11 to 27 fermions held together by a power-law potential in one dimension

N identical fermions move in the one-dimensional continuum at zero total momentum, with H = Σpᵢ²/2m + Σv(rᵢⱼ) over all pairs and v(r) = r⁴. Units are ħ = m = 1. They have four spin states. Bound the bottom E of the spectrum when these hold 3 + 3 + 3 + 2, 4 + 4 + 4 + 3, 5 + 5 + 4 + 4 or 7 + 7 + 7 + 6 particles.

Bounds are rounded outwards (lower ones down, upper ones up), with each boson energy in the summary rounded up. Gaps come from the printed numbers.

Pairs. At zero total momentum H is the sum over pairs of ap² + v with a = 2/N (Hall–Post), so an even pair is above that operator's lowest even level, and an odd pair above its lowest odd one. Even pairs outnumber odd ones by at most Σ(column − row) over the Young diagram whose columns are the spin populations.
Stars. H is also half the sum, over each choice of a central particle, of the others moving independently around it in ap² + v with a = 1/(N − 1) (Lévy-Leblond). They must fill its levels by Pauli's rule. Let Fₙ be the sum of the lowest n, and F′ₙ the same for particles that must vanish at the centre, which see each odd level twice. A spin state with n particles then contributes [(N − n)Fₙ + nF′ₙ₋₁]/2.
Upper bounds come from determinants of oscillator orbitals, the lowest being exp(−r²/2s). With Q quanta, their internal kinetic energy is (Q + (1/2)(N − 1))/2s, and their potential energy is a sum of Talmi integrals Iₖ, the means of v in the densities r²ᵏ exp(−r²/2s). As v is convex in r², any tangent α + λr² lies below it, and that solvable problem bounds E from the same side (envelope theory).

N = 3 + 3 + 3 + 2. At a = 2/11 the even and odd levels are at least 0.340 and 1.219. The diagram gives 5, so at least 25 of the 55 pairs are odd, and E ≥ 30 × 0.340 + 25 × 1.219 ≥ 40.67. At a = 1/10 the lowest states are at or above 0.228, 0.818, 1.606 and 2.508, so E ≥ 12 F₃ + 4.5 F′₂ + 4.5 F₂ + F′₁ = 12 × 2.652 + 4.5 × 1.636 + 4.5 × 1.046 + 1 × 0.818 ≥ 44.71. The determinant has Q = 10 and ⟨H⟩ = 7.5/s + (1647/64)I₀ + 19I₁ − (9/32)I₂ + (45/8)I₃ + (315/64)I₄. At s = 0.146, I₀, I₁, … ≈ 0.063948, 0.31974, 0.74606, 1.3429, 2.1103, so ⟨H⟩ ≈ 51.370 + 25.451 and E ≤ 76.83. The tangent at r = 0.767 has α ≈ −0.34608 and λ ≈ 1.1766, so E ≥ 55α + 15√(22λ) ≥ 57.28.

N = 4 + 4 + 4 + 3. At a = 2/15 the even and odd levels are at least 0.2767 and 0.9916. The diagram gives 0, so on average at least 52.5 of the 105 pairs are odd, and E ≥ 52.5 × 0.2767 + 52.5 × 0.9916 ≥ 66.5. At a = 1/14 the lowest states are at or above 0.1825, 0.6541, 1.2835, 2.0046 and 2.7995, so E ≥ 16.5 F₄ + 6 F′₃ + 6 F₃ + 1.5 F′₂ = 16.5 × 4.1247 + 6 × 3.3128 + 6 × 2.1201 + 1.5 × 1.3082 ≥ 102.6. The determinant has Q = 21 and ⟨H⟩ ≈ 14/s + 4050 s². At s = 0.12, ⟨H⟩ ≈ 116.7 + 58.3 and E ≤ 175.0. The tangent at r = 0.803 has α ≈ −0.4158 and λ ≈ 1.290, so E ≥ 105α + 28√(30λ) ≥ 130.5.

N = 5 + 5 + 4 + 4. At a = 1/9 the even and odd levels are at least 0.2450 and 0.8781. The diagram gives −7, so at least 80 of the 153 pairs are odd, and E ≥ 73 × 0.2450 + 80 × 0.8781 ≥ 88.1. At a = 1/17 the lowest states are at or above 0.1603, 0.5747, 1.1276, 1.7612, 2.4596 and 3.2123, so E ≥ 13 F₅ + 5 F′₄ + 14 F₄ + 4 F′₃ = 13 × 6.0834 + 5 × 4.6718 + 14 × 3.6238 + 4 × 2.9106 ≥ 164.8. The determinant has Q = 32 and ⟨H⟩ ≈ 20.25/s + 8403 s². At s = 0.106, ⟨H⟩ ≈ 191.04 + 94.42 and E ≤ 285.5. The tangent at r = 0.825 has α ≈ −0.4633 and λ ≈ 1.361, so E ≥ 153α + 40.5√(36λ) ≥ 212.6.

N = 7 + 7 + 7 + 6. At a = 2/27 the even and odd levels are at least 0.1870 and 0.6701. The diagram gives −39, so at least 195 of the 351 pairs are odd, and E ≥ 156 × 0.1870 + 195 × 0.6701 ≥ 159.8. At a = 1/26 the lowest states are at or above 0.1208, 0.4329, 0.8495, 1.3268, 1.8529, 2.4199, 3.0227 and 3.6573, so E ≥ 30 F₇ + 10.5 F′₆ + 10.5 F₆ + 3 F′₅ = 30 × 10.0255 + 10.5 × 8.3592 + 10.5 × 7.0028 + 3 × 5.9393 ≥ 479.8. The determinant has Q = 78 and ⟨H⟩ ≈ 45.5/s + 41832 s². At s = 0.0816, ⟨H⟩ ≈ 557.60 + 278.54 and E ≤ 836.2. The tangent at r = 0.876 has α ≈ −0.5889 and λ ≈ 1.535, so E ≥ 351α + 91√(54λ) ≥ 621.7.

Summary. The first bound puts every pair in the even level. The gap is between the best lower bound and the upper one, relative to the trial state's kinetic energy.
N | no Pauli rule | parity | stars | envelope | upper bound | gap
3 + 3 + 3 + 2 | 18.70 | 40.67 | 44.71 | 57.28 | 76.83 | 38% (envelope)
4 + 4 + 4 + 3 | 29.0 | 66.5 | 102.6 | 130.5 | 175.0 | 38% (envelope)
5 + 5 + 4 + 4 | 37.4 | 88.1 | 164.8 | 212.6 | 285.5 | 38% (envelope)
7 + 7 + 7 + 6 | 65.6 | 159.8 | 479.8 | 621.7 | 836.2 | 38% (envelope)
Subtracting the energy of a Gaussian state of as many bosons proves that antisymmetry costs at least 57.28 − 19.10 = 38.18 for N = 11, 130.5 − 29.7 = 100.8 for N = 15, 212.6 − 38.3 = 174.3 for N = 18 and 621.7 − 67.0 = 554.7 for N = 27.